A sum of squares for an interacting p-wave superconductor on an open chain of three sites

The c are fermion operators, and n = c†c. The number of particles is free. Enclose the lowest eigenvalue E₀ of
  (a) H = n₁n₂ + n₂n₃ + (2c₂c₁ + 2c₃c₂ − 3c†₁c₂ − 3c†₂c₃ + h.c.)
  (b) H = 2n₁n₂ + 2n₂n₃ + (c₂c₁ + c₃c₂ − 2c†₁c₂ − 2c†₂c₃ + h.c.)

Bounds are rounded outwards (lower ones down, upper ones up). Unless stated otherwise, percentages come from the rounded numbers as printed.

(a) The aim is to write the energy as a constant plus squares A†A, whose means cannot be negative. H is unchanged by complex conjugation. Average the ground state over the group that this generates, and write ≃ between operators that then have equal means. Then H ≃ 4c₂c₁ + 4c₃c₂ − 6c†₁c₂ − 6c†₂c₃ + n₁n₂ + n₂n₃. Take
  A₁ = 4c₁ − 4c₂ + 8c†₁ + 10c†₂ + 6c†₃ + 5n₂c₁ − 3n₂c†₃
    A₁†A₁ = 200 − 48n₁ − 111n₂ − 36n₃ + 65n₁n₂ + 27n₂n₃ + (122c₂c₁ + 24c₃c₁ − 24c₃c₂ − 96c†₁c₂ − 48c†₁c₃ − 30c†₂c₃ + 3n₂c₃c₁ + 24n₂c†₁c₃ + h.c.) ≃ 200 − 48n₁ − 111n₂ − 36n₃ + 244c₂c₁ + 48c₃c₁ − 48c₃c₂ − 192c†₁c₂ − 96c†₁c₃ − 60c†₂c₃ + 65n₁n₂ + 27n₂n₃ + 6n₂c₃c₁ + 48n₂c†₁c₃
  A₂ = 6c₂ − 7c₃ + 6c†₂ + 4c†₃ + 2n₁c₂
    A₂†A₂ = 52 + 33n₃ + 28n₁n₂ + (66c₃c₂ − 66c†₂c₃ + 8n₁c₃c₂ − 14n₁c†₂c₃ + h.c.) ≃ 52 + 33n₃ + 132c₃c₂ − 132c†₂c₃ + 28n₁n₂ + 16n₁c₃c₂ − 28n₁c†₂c₃
  A₃ = 4c₁ − 7c₂ + 4c₃ − 2c†₃ + n₁c₂ − 2n₂c₃
    A₃†A₃ = 4 + 16n₁ + 49n₂ + 12n₃ − 13n₁n₂ − 12n₂n₃ − (8c₃c₁ − 14c₃c₂ + 28c†₁c₂ − 16c†₁c₃ + 28c†₂c₃ + 2n₁c₃c₂ − 4n₁c†₂c₃ + 8n₂c†₁c₃ + h.c.) ≃ 4 + 16n₁ + 49n₂ + 12n₃ − 16c₃c₁ + 28c₃c₂ − 56c†₁c₂ + 32c†₁c₃ − 56c†₂c₃ − 13n₁n₂ − 12n₂n₃ − 4n₁c₃c₂ + 8n₁c†₂c₃ − 16n₂c†₁c₃
  A₄ = c†₂c†₃ + n₂n₃
    A₄†A₄ = 1 − n₂ − n₃ + 2n₂n₃ + (c₃c₂ + h.c.) ≃ 1 − n₂ − n₃ + 2c₃c₂ + 2n₂n₃
Let W = A₁†A₁ + A₂†A₂ + 3A₃†A₃ + 34A₄†A₄, and compare it with the energy term by term:
operator | coefficient in W | in 60H
c†₁c₂ | −192 + 3·(−56) = −360 | −360
c†₂c₃ | −60 − 132 + 3·(−56) = −360 | −360
c₂c₁ | 244 | 240
c₃c₂ | −48 + 132 + 3·28 + 34·2 = 236 | 240
n₁n₂ | 65 + 28 + 3·(−13) = 54 | 60
n₂n₃ | 27 + 3·(−12) + 34·2 = 59 | 60
n₁ | −48 + 3·16 = 0 | 0
c₃c₁ | 48 + 3·(−16) = 0 | 0
n₂c₃c₁ | 6 | 0
n₂ | −111 + 3·49 + 34·(−1) = 2 | 0
c†₁c₃ | −96 + 3·32 = 0 | 0
n₂c†₁c₃ | 48 + 3·(−16) = 0 | 0
n₃ | −36 + 33 + 3·12 + 34·(−1) = −1 | 0
n₁c†₂c₃ | −28 + 3·8 = −4 | 0
n₁c₃c₂ | 16 + 3·(−4) = 4 | 0
1 | 200 + 52 + 3·4 + 34 = 298 | 0
So 60H ≃ W − 298 − 2n₂ + n₃ − 4c₂c₁ + 4c₃c₂ + 6n₁n₂ + n₂n₃ − 4n₁c₃c₂ + 4n₁c†₂c₃ − 6n₂c₃c₁. As ⟨W⟩ ≥ 0 and products of n's have means in [0, 1] and the other terms in [−½, ½], E₀ ≥ (−298 − 2 − 2 − 2 − 2 − 2 − 3)/60 = −311/60 ≥ −5.1834.

For an upper bound, take the state (unnormalized; a ket lists its sites' occupations, and its own creation operators stand in the order of those sites):
  5|100⟩ + 6|010⟩ + 5|001⟩ − 3|111⟩ on sites 1, 2 and 3, with ⟨c†₁c₂⟩ = ⟨c†₂c₃⟩ = 6/19, ⟨c₂c₁⟩ = ⟨c₃c₂⟩ = −3/19, ⟨n₁n₂⟩ = ⟨n₂n₃⟩ = 9/95
This gives −12·(6/19) = −72/19 from the hopping, 8·(−3/19) = −24/19 from the pairing and 2·(9/95) = 18/95 from the interaction. So ⟨H⟩ = −462/95 ≤ −4.8631.

Hence −5.1834 ≤ E₀ ≤ −4.8631, a gap of 6.3% of the energy that the trial state gains by hopping and pairing (5.053). Numerically (uncertified) E₀ ≈ −4.8651, so the lower bound has over 99% of the slack. Of the unrounded lower bound's slack in the ground state, in shares rounded to add up, the squares in turn hold 3%, 7%, 16%, 8%, and the leftover terms 66%.

(b) Average as before. Then H ≃ 2c₂c₁ + 2c₃c₂ − 4c†₁c₂ − 4c†₂c₃ + 2n₁n₂ + 2n₂n₃. Take
  A₁ = 7c₁ − 10c₂ + 6c₃ + 3c†₁ + 2c†₂ − 2n₁c†₂ − 6n₂c₃ − 3n₂c†₁
    A₁†A₁ = 13 + 36n₁ + 87n₂ + 36n₃ + 13n₁n₂ − 36n₂n₃ + (44c₂c₁ − 18c₃c₁ − 70c†₁c₂ + 42c†₁c₃ − 60c†₂c₃ + 18n₂c₃c₁ − 42n₂c†₁c₃ + h.c.) ≃ 13 + 36n₁ + 87n₂ + 36n₃ + 88c₂c₁ − 36c₃c₁ − 140c†₁c₂ + 84c†₁c₃ − 120c†₂c₃ + 13n₁n₂ − 36n₂n₃ + 36n₂c₃c₁ − 84n₂c†₁c₃
  A₂ = 2n₂ − 7c†₁c†₂ − 4c†₂c₃ + 10c†₂c†₃ + 4n₂n₃
    A₂†A₂ = 149 − 49n₁ − 145n₂ − 84n₃ + 49n₁n₂ + 116n₂n₃ − (14c₂c₁ − 28c₃c₁ − 60c₃c₂ + 70c†₁c₃ + 8c†₂c₃ + 28n₂c₃c₁ − 70n₂c†₁c₃ + 28n₃c₂c₁ + h.c.) ≃ 149 − 49n₁ − 145n₂ − 84n₃ − 28c₂c₁ + 56c₃c₁ + 120c₃c₂ − 140c†₁c₃ − 16c†₂c₃ + 49n₁n₂ + 116n₂n₃ − 56n₂c₃c₁ + 140n₂c†₁c₃ − 56n₃c₂c₁
  A₃ = 3n₃ + 3c†₁c†₂ − 3c†₃c₂ + 4n₂n₃
    A₃†A₃ = 9 − 9n₁ + 9n₃ + 9n₁n₂ + 31n₂n₃ − (9c†₂c₃ − 21n₃c₂c₁ + h.c.) ≃ 9 − 9n₁ + 9n₃ − 18c†₂c₃ + 9n₁n₂ + 31n₂n₃ + 42n₃c₂c₁
Let W = 5A₁†A₁ + 3A₂†A₂ + 4A₃†A₃:
operator | in W | in 180H
c†₁c₂ | 5·(−140) = −700 | −720
c†₂c₃ | 5·(−120) + 3·(−16) + 4·(−18) = −720 | −720
c₂c₁ | 5·88 + 3·(−28) = 356 | 360
c₃c₂ | 3·120 = 360 | 360
n₁n₂ | 5·13 + 3·49 + 4·9 = 248 | 360
n₂n₃ | 5·(−36) + 3·116 + 4·31 = 292 | 360
n₁ | 5·36 + 3·(−49) + 4·(−9) = −3 | 0
c†₁c₃ | 5·84 + 3·(−140) = 0 | 0
n₂c†₁c₃ | 5·(−84) + 3·140 = 0 | 0
n₂ | 5·87 + 3·(−145) = 0 | 0
n₃ | 5·36 + 3·(−84) + 4·9 = −36 | 0
c₃c₁ | 5·(−36) + 3·56 = −12 | 0
n₂c₃c₁ | 5·36 + 3·(−56) = 12 | 0
n₃c₂c₁ | 3·(−56) + 4·42 = 0 | 0
1 | 5·13 + 3·149 + 4·9 = 548 | 0
So 180H ≃ W − 548 + 3n₁ + 36n₃ + 4c₂c₁ + 12c₃c₁ − 20c†₁c₂ + 112n₁n₂ + 68n₂n₃ − 12n₂c₃c₁. Thus E₀ ≥ (−548 − 2 − 6 − 10 − 6)/180 = −143/45 ≥ −3.1778.

For an upper bound, take the state:
  3|100⟩ + 4|010⟩ + 3|001⟩ − |111⟩ on sites 1, 2 and 3, with ⟨c†₁c₂⟩ = ⟨c†₂c₃⟩ = 12/35, ⟨c₂c₁⟩ = ⟨c₃c₂⟩ = −3/35, ⟨n₁n₂⟩ = ⟨n₂n₃⟩ = 1/35
This gives −8·(12/35) = −96/35 from the hopping, 4·(−3/35) = −12/35 from the pairing and 4·(1/35) = 4/35 from the interaction. So ⟨H⟩ = −104/35 ≤ −2.9714.

Hence −3.1778 ≤ E₀ ≤ −2.9714, a gap of 6.7% of the energy that the trial state gains by hopping and pairing (3.086). Numerically E₀ ≈ −2.9754, so the lower bound has 98% of the slack. The squares hold 1%, 7%, 6%, and the leftover terms 86%.